Pairing of 11 active electrons in shells on a sphere's surface: quasi-spin bounds

The model keeps six levels (l=0, l=1, l=2, l=3, l=4, l=5) at ε = 0, 1, 3, 6, 10, 15 (in model units), with room for 1, 3, 5, 7, 9, 11 time-reversed pairs. Of the 11 electrons, one in l=2 stays unpaired (seniority 1), and its fixed energy 3 is left out. With p_j pairs in level j, and S₊ = Σ S_j₊ creating a pair in any state,
H = 2 p₂ + 6 p₃ + 12 p₄ + 20 p₅ + 30 p₆ − G S₊S₋, G = 1.
Bound the lowest energy E in this sector.

After allowing for any numerical error, bounds are rounded outwards (lower ones down, upper ones up), and the terms that go into them to the safe side. Gaps come from the printed numbers, unless stated otherwise.

Blocking leaves Ω = 1, 3, 4, 7, 9, 11 places for 5 pairs. The levels are quasi-spins 1/2, 3/2, 2, 7/2, 9/2, 11/2, with S_j₊S_j₋ = p_j(Ω_j − p_j + 1). The Fermi sea p = (1, 3, 1, 0, 0, 0) gives E ≤ 12 − 1·(1·1 + 3·1 + 1·4) = 4. The total quasi-spin is ≤ 35/2, so its Casimir gives S₊S₋ ≤ 5·31 = 155 and E ≥ 12 − 1·155 = −143. The state φ that attains 155 fills each level to 1/7, and has energy (1/7)·624 − 155 ≤ −65.8.

Cauchy–Schwarz. With weights w = 0.05, 0.14, 0.16, 0.21, 0.22, 0.22 of sum 1, S₊S₋ ≤ Σ S_j₊S_j₋/w_j, so H ≥ Σ f_j(p_j) with convex f_j:
f₁ = −(1/0.05) p(2 − p), increments −20.0
f₂ = 2 p − (1/0.14) p(4 − p), increments −19.4, −5.1, 9.1
f₃ = 6 p − (1/0.16) p(5 − p), increments −19.0, −6.5, 6.0, 18.5
f₄ = 12 p − (1/0.21) p(8 − p), increments −21.3, −11.8, −2.3, 7.2, 16.8, 26.3, 35.8
f₅ = 20 p − (1/0.22) p(10 − p), increments −20.9, −11.8, −2.7, 6.4, …, 51.8
f₆ = 30 p − (1/0.22) p(12 − p), increments −20.0, −10.9, −1.8, 7.3, …, 70.9
The 5 smallest increments end at −19.4 (next: −19.0) and give p = (1, 1, 0, 1, 1, 1), so E ≥ −20 − 19.43 + 0 − 21.34 − 20.91 − 20 ≥ −101.7.

Cooper pairs as bosons. Since p_j ≥ S_j₊S_j₋/Ω_j, Cauchy–Schwarz shows that each pair has at least the energy z, for any z < 0 with G Σ Ω_j/(2ε_j − z) ≤ 1. At z = −20.13 that sum is 1·(1/20.13 + 3/22.13 + 4/26.13 + 7/32.13 + 9/40.13 + 11/50.13) < 1, so E ≥ 5·(−20.13) ≥ −100.7.

Two-level pieces. Write H as a sum of five pieces, each with one step of the spectrum and a share of G, so that E is at least the sum of their minima. With q pairs above level k, a piece is tridiagonal in q, for two quasi-spins that Perron–Frobenius makes maximal.
k | piece | quasi-spins | q | lowest ≥
1 | 2 q − 0.04 S₊S₋ | 1/2, 17 | 4 to 5 | 2.79
2 | 4 q − 0.15 S₊S₋ | 2, 31/2 | 1 to 5 | −7.64
3 | 6 q − 0.25 S₊S₋ | 4, 27/2 | 0 to 5 | −19.69
4 | 8 q − 0.32 S₊S₋ | 15/2, 10 | 0 to 5 | −32.95
5 | 10 q − 0.24 S₊S₋ | 12, 11/2 | 0 to 5 | −29.07
Piece 1 has diagonal (3, 4) and off-diagonal −0.04·(√150). Shifted by −2.79, its pivots are 0.210, 0.067 > 0.
Piece 2 has diagonal (−1.25, −1.9, −1.95, −1.4, −0.25) and off-diagonal −0.15·(√240, √522, √672, √540). Shifted by 7.64, its pivots are 6.39, 4.89, 3.29, 1.65, 0.0043 > 0.
Piece 3 has diagonal (−5, −5.75, −5.5, −4.25, −2, 1.25) and off-diagonal −0.25·(√540, √1040, √1350, √1344, √920). Shifted by 19.69, its pivots are 14.7, 11.6, 8.61, 5.64, 2.79, 0.32 > 0.
Summing all five, E ≥ −86.6.

Barta. No off-diagonal element of H is positive, so E is at least the least local energy Hψ/ψ of any ψ > 0. With the amplitude Π x_j^p_j on each placement of the 5 pairs, Hψ/ψ = Σ 2ε_j p_j − G[5 + (Σ p_j/x_j)(Σ (Ω_j − p_j) x_j)]. For x = 1, 0.916, 0.775, 0.631, 0.505, 0.404, the five lowest of the 189 fillings p and the highest are
(0, 0, 0, 0, 0, 5): 150 − 1·(5 + 12.3763·18.234) ≥ −80.67
(1, 3, 1, 0, 0, 0): 12 − 1·(5 + 5.56544·15.731) ≥ −80.55
(0, 1, 4, 0, 0, 0): 26 − 1·(5 + 6.253·16.238) ≥ −80.54
(0, 0, 0, 0, 5, 0): 100 − 1·(5 + 9.901·17.729) ≥ −80.54
(1, 0, 4, 0, 0, 0): 24 − 1·(5 + 6.1613·16.154) ≥ −80.53
(1, 1, 0, 0, 0, 3): 92 − 1·(5 + 9.5175·17.126) ≥ −76.00
So E ≥ −80.67.

The projected BCS state (S₁₊ + 0.92 S₂₊ + 0.8 S₃₊ + 0.65 S₄₊ + 0.51 S₅₊ + 0.41 S₆₊)⁵|blocked⟩/5! has a squared norm of about 2250, the t⁵ coefficient of (1 + t) (1 + 0.8464 t)³ (1 + 0.64 t)⁴ (1 + 0.4225 t)⁷ (1 + 0.2601 t)⁹ (1 + 0.1681 t)¹¹. It has ⟨p⟩ ≈ 0.326, 0.864, 0.927, 1.15, 0.957, 0.779 and, from unrounded values, Σ 2ε_j⟨p_j⟩ ≤ 63.5628 and ⟨S₊S₋⟩ ≥ 142.3257, so E ≤ 63.5628 − 1·142.3257 ≤ −78.762. Barta's least and greatest local energies Hψ/ψ for a converged ψ > 0 (189 components, 30 ms) give −78.775 ≤ E ≤ −78.774, with ⟨p⟩ ≈ 0.326, 0.871, 0.919, 1.14, 0.974, 0.764. That upper bound is a gain of 82.774 on the sea, of which this projected state misses 0.014%.

The column G = 1 gives the gap from each lower bound above to −78.774, as a share of that gain. The other two use their own gains, and retuned, unrounded bounds.
method | G = 0.25 | G = 1 | G = 4 | time
Casimir | 1080% | 78% | 14% | <1 ms
Cauchy–Schwarz | 154% | 28% | 13% | 60 ms
bosons | 315% | 26% | 9.7% | 0.1 s
two-level pieces | 215% | 9.5% | 0.39% | 60 ms
Barta | 91% | 2.3% | 0.084% | 40 ms